Frustrating spins 1 on a pair of butterflies linked at the bodies

All 8 sites have spin s = 1. H = Σ J Sᵢ·Sⱼ over 12 bonds:
J = 2 on 1–2
J = 1 on 2–3, 2–4, 2–6, 5–7, 5–8, 6–7, 6–8
J = x on 1–3, 1–4, 1–5, 5–6
As x rises from 0, bound the first point x* at which the ground state's total spin changes.

Bounds are rounded outwards (lower ones down, upper ones up), and the intercepts and slopes of the states' lines are rounded up. Percentages come from the printed bounds.

Write H = A + xB. For x ≤ 0, Lieb–Mattis applies to the sublattices {1,3,4,5,6} and {2,7,8}, of spins 5×1 = 5 and 3×1 = 3, so S = 2. Let E be the lowest energy with S = 2, and F that of the other 8 sectors. Certified diagonalization (<0.1 s) gives, at x = 0:
S | multiplets | energy ≥ | slope ⟨B⟩ ≤
0 | 91 | −10.414 | 1.460
1 | 232 | −11.096 | 2.425
2 | 280 | −11.946 | 3.432
3 | 238 | −11.029 | 3.302
4 | 154 | −9.211 | 3.402
5 | 76 | −6.419 | 3.580
The 3 sectors left out have energy ≥ −2.641.

Split B into solvable pieces, with S(…) summing spins:
  S₁·S(3,4) ≥ −1×(2 + 1) = −3
  S₅·S(1,6) ≥ −1×(2 + 1) = −3
So B ≥ −3 − 3 = −6. By Weyl, F ≥ −11.096 − 6x while E's state at x = 0 gives E ≤ −11.945 + 3.432x, so x* ≥ 0.849/9.432 ≥ 0.0900.

E and F are concave, so they lie above their chords and below their states' lines ⟨A⟩ + x⟨B⟩. The spin holds while one of E's lines is under F's chords, and has changed once one of F's lines is under E's chords. A coarse scan first finds the spin changed at x = 0.5, so start there.
x = 0.5: E ≥ −10.411 with line −11.625 + 2.43x, and F ≥ −10.437 (S = 1) with line −10.087 − 0.698x.
  −11.625 + 2.43x minus F's chord is −0.529 at 0 and 0.027 at 0.5, so x* ≥ 0.5×0.529/0.556 ≥ 0.475.
  −10.087 − 0.698x minus E's chord is 1.859 at 0 and −0.025 at 0.5, so x* ≤ 0.5×1.859/1.884 ≤ 0.494.
x = 0.48: E ≥ −10.4601 with line −11.6691 + 2.519x, and F ≥ −10.4229 (S = 1) with line −10.0953 − 0.6822x.
  [0, 0.48] is safe: at worst, at 0.48, −10.459 < −10.423.
  −11.6691 + 2.519x minus F's chord is −0.03708 at 0.48 and 0.0274 at 0.5, so x* ≥ 0.48 + 0.02×0.03708/0.06448 ≥ 0.4915.
  −10.0953 − 0.6822x minus E's chord is 0.037344 at 0.48 and −0.0254 at 0.5, so x* ≤ 0.48 + 0.02×0.037344/0.062744 ≤ 0.4920.

So 0.4915 ≤ x* ≤ 0.4920. The width is 0.10% of the lower end, and Weyl's bound reached 18% of that end. To first order in x, S = 0 would cross at (−10.414 + 11.946)/(3.432 − 1.46) ≈ 0.777. Classical spins start to cant near 0.302. Further diagonalization finds a ground state with S = 1 at x = 0.493 and 0.5; S = 0 at x = 1, 1.5 and 2; S = 1 at x = 3; S = 2 at x = 5 and 10.